A ladder of bounds on the lowest ¹A₁, ³A₁ and ³B₂ levels of two electrons on charges 3/2, 1 and 1 (equilateral triangle, R = 2.5 bohr)

Two electrons move in the continuum around fixed point charges: X(1), X(2) and X(3) form an equilateral triangle of side R, where R = 2.5. In atomic units Ĥ = h₁ + h₂ + 1/r₁₂, with h = −∇²/2 − (3/2)/r_X(1) − 1/r_X(2) − 1/r_X(3). Energies omit the Coulomb energy among the centres, 1/2.5 + 2·(3/2)/2.5 = 1.6. The point group is C2v, with X(1) at (0, 0, 1.24), X(2) at (0, 1.25, −0.93) and X(3) at (0, −1.25, −0.93). In each of the sectors ¹A₁ (totally symmetric), ³A₁ and ³B₂ (transforming like y), the levels are E₀ ≤ E₁ ≤ …, with each multiplet counted once. Enclose E₀.

Bounds are rounded outwards (lower ones and ρ down, upper ones up). Percentage gaps come from the printed numbers.

The simplest bound unites the centres. With the hydrogen-like g_A = −∇²/2 − 3.5/r_A, h = (3/7)g_X(1) + (2/7)g_X(2) + (2/7)g_X(3), so dropping the repulsion and filling each g's shells gives at least −12.25 for singlets (1s²) and −7.65625 for triplets (1s 2s). The states of h below −0.293 are counted by the eigenvalues above 1 of its Birman–Schwinger kernel. Expanding that in 1518 Sturmians, with a bound on the rest, shows that eigenvalue number 30 is at most 0.966, so there are only 29: 12×a₁ + 7×b₂ + 7×b₁ + 3×a₂. Gaussian orbitals |i⟩ approximate those, and 5×a₁ + 3×b₂ + 2×b₁ + a₂ more allow for correlation. Bounds on their residuals prove h ≥ Σ eᵢ|i⟩⟨i| − 0.293(1 − P), where P projects on all 40. These are the main ones used below, with their radius about the centre of charge, their mean inverse distance from each kind of centre (which shows where they sit) and their e:

orbital | √⟨r²⟩ | ⟨1/r_X(1)⟩ | ⟨1/r_X(2)⟩ | e
1a₁ | 1.53 | 1.34 | 0.48 | −1.9791
2a₁ | 1.90 | 0.68 | 0.72 | −1.4780
1b₂ | 2.12 | 0.42 | 0.76 | −1.2781
3a₁ | 3.5 | 0.43 | 0.32 | −0.7953
2b₂ | 3.0 | 0.46 | 0.40 | −0.7516
4a₁ | 3.2 | 0.40 | 0.40 | −0.7252
5a₁ | 3.5 | 0.33 | 0.36 | −0.6292
3b₂ | 4.7 | 0.25 | 0.31 | −0.5701

¹A₁ has 17·18/2 (a₁⊗a₁) + 10·11/2 (b₂⊗b₂) + 9·10/2 (b₁⊗b₁) + 4·5/2 (a₂⊗a₂) = 263 configurations. ³A₁ has 17·16/2 (a₁⊗a₁) + 10·9/2 (b₂⊗b₂) + 9·8/2 (b₁⊗b₁) + 4·3/2 (a₂⊗a₂) = 223 configurations. ³B₂ has 17·10 (a₁⊗b₂) + 9·4 (b₁⊗a₂) = 206 configurations. Without repulsion a configuration has its bare energy, the sum of its e. A state with an electron outside P is only known to lie above −1.9791 − 0.293 = −2.2721, a ceiling on every bound from these orbitals. Bazley's projection restores part of the repulsion: by Cauchy–Schwarz, 1/r₁₂ is at least the operator that is (Q r₁₂ Q)⁻¹ on a set Q of configurations and 0 elsewhere, so that replacement lowers every level.

Alone in Q, a configuration is lifted by 1/⟨r₁₂⟩, which is less than its true ⟨1/r₁₂⟩, while the others stay at their bare energies. The lowest few are:

sector | configuration | bare | ⟨r₁₂⟩ | bare + 1/⟨r₁₂⟩ | ⟨1/r₁₂⟩
¹A₁ | (1a₁)² | −1.9791 − 1.9791 = −3.9582 | 1.646 | −3.35 | 0.835
¹A₁ | 1a₁ 2a₁ | −1.9791 − 1.4780 = −3.4571 | 2.095 | −2.98 | 0.679
¹A₁ | (2a₁)² | −1.4780 − 1.4780 = −2.9560 | 2.374 | −2.53 | 0.570
¹A₁ | 1a₁ 3a₁ | −1.9791 − 0.7953 = −2.7744 | 3.246 | −2.47 | 0.428
³A₁ | 1a₁ 2a₁ | −1.9791 − 1.4780 = −3.4571 | 2.696 | −3.09 | 0.417
³A₁ | 1a₁ 3a₁ | −1.9791 − 0.7953 = −2.7744 | 3.352 | −2.48 | 0.353
³A₁ | 1a₁ 4a₁ | −1.9791 − 0.7252 = −2.7043 | 3.561 | −2.42 | 0.339
³A₁ | 1a₁ 5a₁ | −1.9791 − 0.6292 = −2.6083 | 3.609 | −2.33 | 0.323
³B₂ | 1a₁ 1b₂ | −1.9791 − 1.2781 = −3.2572 | 2.774 | −2.90 | 0.407
³B₂ | 2a₁ 1b₂ | −1.4780 − 1.2781 = −2.7561 | 2.890 | −2.41 | 0.391
³B₂ | 1a₁ 2b₂ | −1.9791 − 0.7516 = −2.7307 | 2.990 | −2.40 | 0.397
³B₂ | 1a₁ 3b₂ | −1.9791 − 0.5701 = −2.5492 | 4.796 | −2.34 | 0.247

With Q made of all configurations of the lowest orbitals (31 s in all), each sector's first two levels are bounded as follows:

orbitals | size of Q in ¹A₁ | E₀ ≥ | E₁ ≥ | size of Q in ³A₁ | E₀ ≥ | E₁ ≥ | size of Q in ³B₂ | E₀ ≥ | E₁ ≥
1 | 1 | −3.4571 | −3.3507 | 0 | −3.4571 | −2.7744 | 0 | −3.2572 | −2.7561
2 | 3 | −3.3527 | −2.9075 | 1 | −3.0862 | −2.7744 | 0 | −3.2572 | −2.7561
3 | 4 | −3.3494 | −2.9050 | 1 | −3.0862 | −2.7744 | 2 | −2.8967 | −2.7307
4 | 5 | −3.3475 | −2.9050 | 1 | −3.0862 | −2.7744 | 2 | −2.8967 | −2.7307
6 | 10 | −3.3368 | −2.9022 | 4 | −3.0805 | −2.7043 | 6 | −2.8898 | −2.5492
9 | 21 | −3.3356 | −2.8905 | 12 | −3.0755 | −2.5935 | 10 | −2.8889 | −2.5492
13 | 34 | −3.3332 | −2.8854 | 21 | −3.0736 | −2.4732 | 21 | −2.8845 | −2.4095
29 | 140 | −3.3291 | −2.8791 | 111 | −3.0703 | −2.4695 | 105 | −2.8815 | −2.4066
34 | 199 | −3.3183 | −2.8644 | 165 | −3.0642 | −2.4656 | 156 | −2.8769 | −2.4027
40 | 263 | −3.3084 | −2.8455 | 223 | −3.0598 | −2.4631 | 206 | −2.8712 | −2.3979

For a normalized ψ of K symmetrized correlated Gaussians, λ = ⟨Ĥ⟩ is an upper bound and r = (Ĥ − λ)ψ is the residual. If λ < ρ ≤ E₁, then (Ĥ − E₀)(Ĥ − ρ) ≥ 0, which gives Temple's E₀ ≥ λ − ‖r‖²/(ρ − λ). Even with half its kinetic energy, h is certified to stay above −3.3. So with T the electrons' kinetic energy and any s > 0, Ĥ + c ≥ (T + s)/2 for c = 6.6 + s/2. Dividing the product by Ĥ + c discounts the residual's short wavelengths, and gives the weighted bound E₀ ≥ λ − μ(ρ + c)/(ρ − λ) for a certified μ ≥ 2⟨r|(T + s)⁻¹|r⟩. Both norms are rounded up far enough to cover the rounding of λ.

¹A₁ has ρ = −2.846, s = 2 and c = 7.6:

K | λ | ‖r‖² | μ | Temple's bound | weighted bound | seconds
4 | −3.247 | 1.51 | 0.0725 | −7.02 | −4.107 | 0.3
8 | −3.276 | 0.941 | 0.0235 | −5.47 | −3.536 | 0.7
16 | −3.2856 | 0.585 | 0.00626 | −4.62 | −3.3533 | 1.4
32 | −3.2881 | 0.312 | 0.00109 | −3.994 | −3.2999 | 3.2
64 | −3.28856 | 0.121 | 0.000124 | −3.562 | −3.28990 | 8.5
128 | −3.288607 | 0.0404 | 1.20×10⁻⁵ | −3.3799 | −3.288736 | 25
256 | −3.2886112 | 0.0193 | 1.46×10⁻⁶ | −3.3323 | −3.2886269 | 89

In the last row ρ − λ = 0.4426112, so the weighted bound subtracts 1.46×10⁻⁶·4.754/0.4426112 ≤ 0.0000157.

³A₁ has ρ = −2.464, s = 2 and c = 7.6:

K | λ | ‖r‖² | μ | Temple's bound | weighted bound | seconds
4 | −3.028 | 1.39 | 0.0436 | −5.50 | −3.426 | 0.3
8 | −3.046 | 0.911 | 0.0164 | −4.62 | −3.191 | 0.6
16 | −3.0528 | 0.551 | 0.00387 | −3.989 | −3.0866 | 1.3
32 | −3.05448 | 0.238 | 0.000611 | −3.458 | −3.05980 | 3.1
64 | −3.054738 | 0.0858 | 7.81×10⁻⁵ | −3.200 | −3.055418 | 8.0
128 | −3.0547679 | 0.0409 | 8.65×10⁻⁶ | −3.1240 | −3.0548432 | 25
256 | −3.0547708 | 0.0186 | 1.23×10⁻⁶ | −3.0863 | −3.0547815 | 85

In the last row ρ − λ = 0.5907708, so the weighted bound subtracts 1.23×10⁻⁶·5.136/0.5907708 ≤ 0.0000107.

³B₂ has ρ = −2.398, s = 2 and c = 7.6:

K | λ | ‖r‖² | μ | Temple's bound | weighted bound | seconds
4 | −2.821 | 1.30 | 0.0620 | −5.90 | −3.584 | 0.2
8 | −2.853 | 1.01 | 0.0228 | −5.08 | −3.114 | 0.5
16 | −2.8633 | 0.520 | 0.00566 | −3.99 | −2.9266 | 1.2
32 | −2.8657 | 0.271 | 0.000974 | −3.446 | −2.8766 | 2.7
64 | −2.86612 | 0.0947 | 0.000110 | −3.069 | −2.86735 | 7.4
128 | −2.866164 | 0.0460 | 1.25×10⁻⁵ | −2.9645 | −2.866303 | 23
256 | −2.8661685 | 0.0176 | 1.87×10⁻⁶ | −2.9038 | −2.8661893 | 88

In the last row ρ − λ = 0.4681685, so the weighted bound subtracts 1.87×10⁻⁶·5.202/0.4681685 ≤ 0.0000208.

Here are the lower bounds together. In brackets is each one's gap to the best upper bound, relative to the ionization energy (the ion's ground energy, from a separate trial function, less this level's upper bound: −1.979 + 3.288 = 1.309 for ¹A₁, −1.979 + 3.054 = 1.075 for ³A₁, −1.979 + 2.866 = 0.887 for ³B₂).

method | ¹A₁ | ³A₁ | ³B₂
united centres | −12.25 (685%) | −7.657 (428%) | −7.657 (540%)
bare | −3.9582 (51%) | −3.4571 (37%) | −3.2572 (44%)
Bazley, one configuration | −3.4571 (13%) | −3.0862 (2.9%) | −2.8967 (3.4%)
Bazley, 40 orbitals | −3.3084 (1.5%) | −3.0598 (0.47%) | −2.8712 (0.57%)
Temple | −3.3323 (3.3%) | −3.0863 (2.9%) | −2.9038 (4.2%)
weighted | −3.2886269 (0.0012%) | −3.0547815 (0.0010%) | −2.8661893 (0.0023%)
E₀ ∈ | [−3.2886269, −3.2886112] | [−3.0547815, −3.0547708] | [−2.8661893, −2.8661685]

³A₁ − ¹A₁ is in [0.2338297, 0.2338561], and the first row whose bound on ³A₁ proves that order is "Bazley, one configuration". ³B₂ − ¹A₁ is in [0.4224219, 0.4224584], and the first row whose bound on ³B₂ proves that order is "bare". Adding 1.6 for the centres puts ¹A₁ below −1.688, at least 0.063 below separated centres with one 1s electron on a charge 3/2 and one 1s electron on a charge 1 (−9/8 − 1/2 = −1.625), which is not the only way to break up. Adding 1.6 for the centres puts ³A₁ above −1.455, at least 0.170 above separated centres with one 1s electron on a charge 3/2 and one 1s electron on a charge 1. The lowest triplet is ³A₁, as the same methods give ³B₂ ≥ −2.8661893, ³B₁ ≥ −2.5723 and ³A₂ ≥ −2.3191. The last trial functions have these means, which are not bounds (Σ runs over the electrons, and equivalent centres are averaged):

state | kinetic energy | r₁₂ | 1/r₁₂ | Σ1/r_X(1) | Σ1/r_X(2)
¹A₁ | 1.481 | 2.32 | 0.539 | 2.053 | 1.114
³A₁ | 1.860 | 2.90 | 0.384 | 1.961 | 1.179
³B₂ | 1.758 | 3.01 | 0.372 | 1.714 | 1.212